Ground-state energy of soft matter on a line with the double-Gaussian potential exp(−5r²) − 0.25 exp(−15r²)

Identical classical particles lie on a line at mean density 1, with the pair energy v(r) = exp(−5r²) − 0.25 exp(−15r²). They may coincide. Bound e₀, the infimum of the energy per particle e over all periodic configurations, with any cell and any number of particles in it.

Bounds are rounded outwards (lower ones down, upper ones up) after allowing for numerical error, which can move even a round value. Unless stated otherwise, gaps come from the printed bounds, and shares of the gap are rounded so that they add up.

Poisson summation gives, for any smooth and rapidly falling radial h,
e = [ĥ(0) − h(0)]/2 + ½ Σ n (v − h)(r) + ½ Σ m ĥ(k),
where n is the mean number of partners at distance r, m ≥ 0 is the Bragg intensity at |k| > 0 (1 for each reciprocal vector of a lattice), and transforms use exp(−2πik·x). The first term is Cohn and Kumar's bound if h ≤ v and ĥ ≥ 0. Numerically v̂(0) = 0.6783, and v̂ dips to −0.017 at k = 1.52, so h = v isn't allowed.

The best trial crystal from a wider scan, and four of its rivals, with each pair on a site costing v(0) = 0.75. Both v and e use the unrounded r, and e covers all shells, with the tail bounded.
crystal | per site | first three r (n) on other sites | v(r) | e, at most
evenly spaced | 1 | 1 (2), 2 (2), 3 (2) | 0.00674, 2.1×10⁻⁹, <10⁻¹² | 0.0067378725847
evenly spaced | 2 | 2 (4), 4 (4), 6 (4) | 2.1×10⁻⁹, <10⁻¹², <10⁻¹² | 0.376
evenly spaced | 3 | 3 (6), 6 (6), 9 (6) | <10⁻¹², <10⁻¹², <10⁻¹² | 0.751
evenly spaced | 4 | 4 (8), 8 (8), 12 (8) | <10⁻¹², <10⁻¹², <10⁻¹² | 1.13
evenly spaced | 5 | 5 (10), 10 (10), 15 (10) | <10⁻¹², <10⁻¹², <10⁻¹² | 1.51

A certificate of degree 3. With x = πr² and y = πk², the transform takes x, x², x³ times e⁻ˣ to 0.5 − y, 0.75 − 3y + y², 1.875 − 11.25y + 7.5y² − y³ times e⁻ʸ. So
h = (0.11974 + 0.024255x + 0.023451x² − 0.0087582x³) e⁻ˣ has
ĥ = (0.133034125 + 0.00392175y − 0.0422355y² + 0.0087582y³) e⁻ʸ.
Interval arithmetic proves h ≤ v and ĥ ≥ 0. It's nearly tight at r = 1 (v = 0.006738, h = 0.006734) and k = 1 (ĥ = 2.9×10⁻⁶). With ĥ(0) = 0.133034 it gives e₀ ≥ 0.006647.

Higher degrees, verified in the same way, with the best of five widths. Gaps are relative to the upper bound. The shells (uncertified) are the first with a weight over 0.001 in the relaxed optimum, the cheapest n, m ≥ 0 that obey Poisson's formula to that degree. No configuration need have them.
degree | x/πr² | r (n) | k (m) | lower bound | gap | seconds (for that width)
3 | 1 | 1.002 (2.02) | 1.002 (2.02) | 0.0066506 | 1.3% | 0.05
7 | 1 | 1 (2), 2 (2) | 1 (2), 2 (2) | 0.0067378624 | 0.00015% | 0.1
15 | 1.5 | 1 (2), 2 (2), 2.999 (2.02) | 1 (2), 2 (2) | 0.0067378725788 | 8.8×10⁻⁸% | 0.2
So 0.0067378725788 ≤ e₀ ≤ 0.0067378725847.

The gap, from unrounded values, shell by shell in the best trial state:
shell | n or m | share of gap
r = 1 | 2 | 17.4%
r = 2 | 2 | 21.6%
r = 3 | 2 | under 0.1%
k = 1 | 2 | 19.4%
k = 2 | 2 | 20.7%
k = 3 | 2 | 17.7%
Farther shells supply 3.2%.

The last h also proves e₀ ≥ 0.0673773959268ρ − 0.060639523348 at every density ρ.